Free energy of the ternary alloy on the pyrochlore lattice

The infinite pyrochlore lattice has sites A, B, C and D in each cell (x,y,z). The bonds are A–B, A–B(−1,0,0), A–C, A–C(0,−1,0), A–D, A–D(0,0,−1), B–C, B–C(1,−1,0), B–D, B–D(1,0,−1), C–D, C–D(0,1,−1) and their translates, where a bare letter means cell 0. Each site holds an atom a, b or c, at equal chemical potentials. aᵢ is 1 if site i holds a, [ab]ᵢⱼ is 1 if the two sites hold one a and one b, both are otherwise 0, and so on. The Boltzmann weight has a factor (3/5)^([ab]ᵢⱼ) · (4/3)^([ac]ᵢⱼ) · (1/2)^([bc]ᵢⱼ) for each bond. Z sums these weights on a box of N sites with free boundaries. Bound p = lim (ln Z)/N, which is −βf per site.

Bounds are rounded outwards (lower ones down, upper ones up). Gaps and percentages come from the printed numbers.

Give the states a, b, c independent probabilities (70/141, 1/141, 70/141) on every site. By Gibbs–Bogoliubov, p is at least any state's entropy plus its mean log weight, here 0.73040 + 0.02113 ln(3/5) + 1.47880 ln(4/3) + 0.02113 ln(1/2), so p ≥ 1.1303.

Order the sites by z, then y, then x, then letter, and write the weight as a product of one factor W per site, which depends on that site and on a few earlier ones, its shield. Summing over the last site turns its W into a number R(shield), and so on backwards, so each site multiplies Z by between min R and max R. Moving a positive factor from some sites in one W to their translates in another leaves p unchanged, and can make R more even. Each site is numbered 0, and its shield 1, 2, … is the first k of its list.
A: B(−1,0,0), C(0,−1,0), D(0,0,−1), D(0,1,−1), C(1,−1,0), D(1,0,−1), D(1,1,−1)
B: A, C(1,−1,0), D(1,0,−1), D(0,1,−1), D(1,1,−1), C(2,−1,0), D(2,0,−1)
C: B, A, D(0,1,−1), D(0,2,−1), D(−1,2,−1), D(1,1,−1), C(−1,0,0)
D: C, B, A, D(−1,0,0), D(1,−1,0), D(0,−1,0), D(1,1,−1)

With nothing moved, only the sites that interact with site 0 matter.
A: W = (3/5)^([ab]₀₁ + [ab]₀₂ + [ab]₀₃) · (4/3)^([ac]₀₁ + [ac]₀₂ + [ac]₀₃) · (1/2)^([bc]₀₁ + [bc]₀₂ + [bc]₀₃). The 27 sums run from R(bbc) = 0.480 + 0.500 + 0.250 = 1.230 to R(aaa) = 1 + 0.216 + 2.370 = 3.586.
B: W = (3/5)^([ab]₀₁ + [ab]₀₂ + [ab]₀₃) · (4/3)^([ac]₀₁ + [ac]₀₂ + [ac]₀₃) · (1/2)^([bc]₀₁ + [bc]₀₂ + [bc]₀₃). The 27 sums run from R(bbc) = 0.480 + 0.500 + 0.250 = 1.230 to R(aaa) = 1 + 0.216 + 2.370 = 3.586.
C: W = (3/5)^([ab]₀₁ + [ab]₀₂ + [ab]₀₃) · (4/3)^([ac]₀₁ + [ac]₀₂ + [ac]₀₃) · (1/2)^([bc]₀₁ + [bc]₀₂ + [bc]₀₃). The 27 sums run from R(bbc) = 0.480 + 0.500 + 0.250 = 1.230 to R(aaa) = 1 + 0.216 + 2.370 = 3.586.
D: W = (3/5)^([ab]₀₁ + [ab]₀₂ + [ab]₀₃) · (4/3)^([ac]₀₁ + [ac]₀₂ + [ac]₀₃) · (1/2)^([bc]₀₁ + [bc]₀₂ + [bc]₀₃). The 27 sums run from R(bbc) = 0.480 + 0.500 + 0.250 = 1.230 to R(aaa) = 1 + 0.216 + 2.370 = 3.586.
Hence, rounding outwards, 1.230 × 1.230 × 1.230 × 1.230 ≤ e^(4p) ≤ 3.587 × 3.587 × 3.587 × 3.587, and 0.207 ≤ p ≤ 1.278.

At k = 3, move factors from 2 of B to 0 of C; 3 of B to 0 of D; 2 of C to 0 of A; 1 of C to 0 of B; 3 of C to 0 of D; 2 of D to 0 of B and 1 of D to 0 of C.
A: W = (3/5)^([ab]₀₁ + [ab]₀₂ + [ab]₀₃) · (4/3)^([ac]₀₁ + [ac]₀₂ + [ac]₀₃) · (1/2)^([bc]₀₁ + [bc]₀₂ + [bc]₀₃) · (4/7)^b₀. The 27 sums run from R(bbb) = 0.2160 + 0.5714 + 0.1250 = 0.9124 to R(aaa) = 1 + 0.1234 + 2.3704 ≈ 3.494.
B: W = (3/5)^([ab]₀₁ + [ab]₀₂ + [ab]₀₃) · (4/3)^([ac]₀₁ + [ac]₀₂ + [ac]₀₃) · (1/2)^([bc]₀₁ + [bc]₀₂ + [bc]₀₃ − b₂) · (7/4)^(−b₀ + b₃) · (5/9)^b₀. The 27 sums run from R(bab) = 0.6300 + 0.3333 + 0.5833 ≈ 1.547 to R(aaa) = 1 + 0.069 + 2.370 = 3.439.
C: W = (3/5)^([ab]₀₁ + [ab]₀₂ + [ab]₀₃) · (4/3)^([ac]₀₁ + [ac]₀₂ + [ac]₀₃) · (1/2)^([bc]₀₁ + [bc]₀₂ + [bc]₀₃ + 2b₀) · (7/4)^b₂ · (9/5)^(b₁ + b₃). The 27 sums run from R(abb) = 1.134 + 0.473 + 1.050 = 2.657 to R(aaa) = 1 + 0.054 + 2.370 = 3.424.
D: W = (3/5)^([ab]₀₁ + [ab]₀₂ + [ab]₀₃) · (4/3)^([ac]₀₁ + [ac]₀₂ + [ac]₀₃) · (1/2)^([bc]₀₁ + [bc]₀₂ + [bc]₀₃ − b₁) · (4/7)^(b₀ − b₂) · (5/9)^b₀. The 27 sums run from R(abb) = 0.6300 + 0.3333 + 0.5833 ≈ 1.547 to R(aaa) = 1 + 0.069 + 2.370 = 3.439.
Hence, rounding outwards, 0.9124 × 1.546 × 2.656 × 1.546 ≤ e^(4p) ≤ 3.494 × 3.439 × 3.425 × 3.439, and 0.439 ≤ p ≤ 1.239.

Next, arbitrary moved factors are optimized for each side separately, the lower one by a local search. The upper bound is then the Markov entropy decomposition, which replaces the entropy per site by that of a site given its shield. Gaps are relative to Δ = p − 0.4878, the gain over uniformly random states, which is 0.668 at the midpoint of the best bounds.
k | shield states | p ≥ | p ≤ | gap/Δ | time
3 | 108 | 1.149 | 1.162 | 1.9% | 0.3 s
4 | 324 | 1.1523 | 1.1599 | 1.1% | 0.5 s
5 | 972 | 1.1527 | 1.1595 | 1.0% | 1 s
6 | 2,916 | 1.1552 | 1.1571 | 0.28% | 6 s
7 | 8,748 | 1.1555 | 1.1568 | 0.19% | 33 s

The Bethe approximation, 1.1614, lies 0.69% of Δ above the best upper bound. At k = 4, the upper bound is 1.278 with nothing moved, 1.2223 with one-site factors and 1.1599 with pairs, as with all factors.

The local distribution that attains the k = 7 upper bound has, uncertified, ⟨[ab]ᵢⱼ⟩ = 0.006, ⟨[ac]ᵢⱼ⟩ = 0.549 and ⟨[bc]ᵢⱼ⟩ = 0.006, against 0.007, 0.493 and 0.007 in the product state. With the weight (1/2)^([bc]ᵢⱼ) changed to w^([bc]ᵢⱼ), the bounds on p are these.
w | product state ≥ | k = 4 ≥ | k = 4 ≤
1/5 | 1.124 | 1.1470 | 1.1547
1/3 | 1.126 | 1.1484 | 1.1561
2/5 | 1.127 | 1.1496 | 1.1572
1/2 | 1.130 | 1.1523 | 1.1599
3/5 | 1.134 | 1.1565 | 1.1641
2/3 | 1.138 | 1.1605 | 1.1682
4/5 | 1.149 | 1.1724 | 1.1806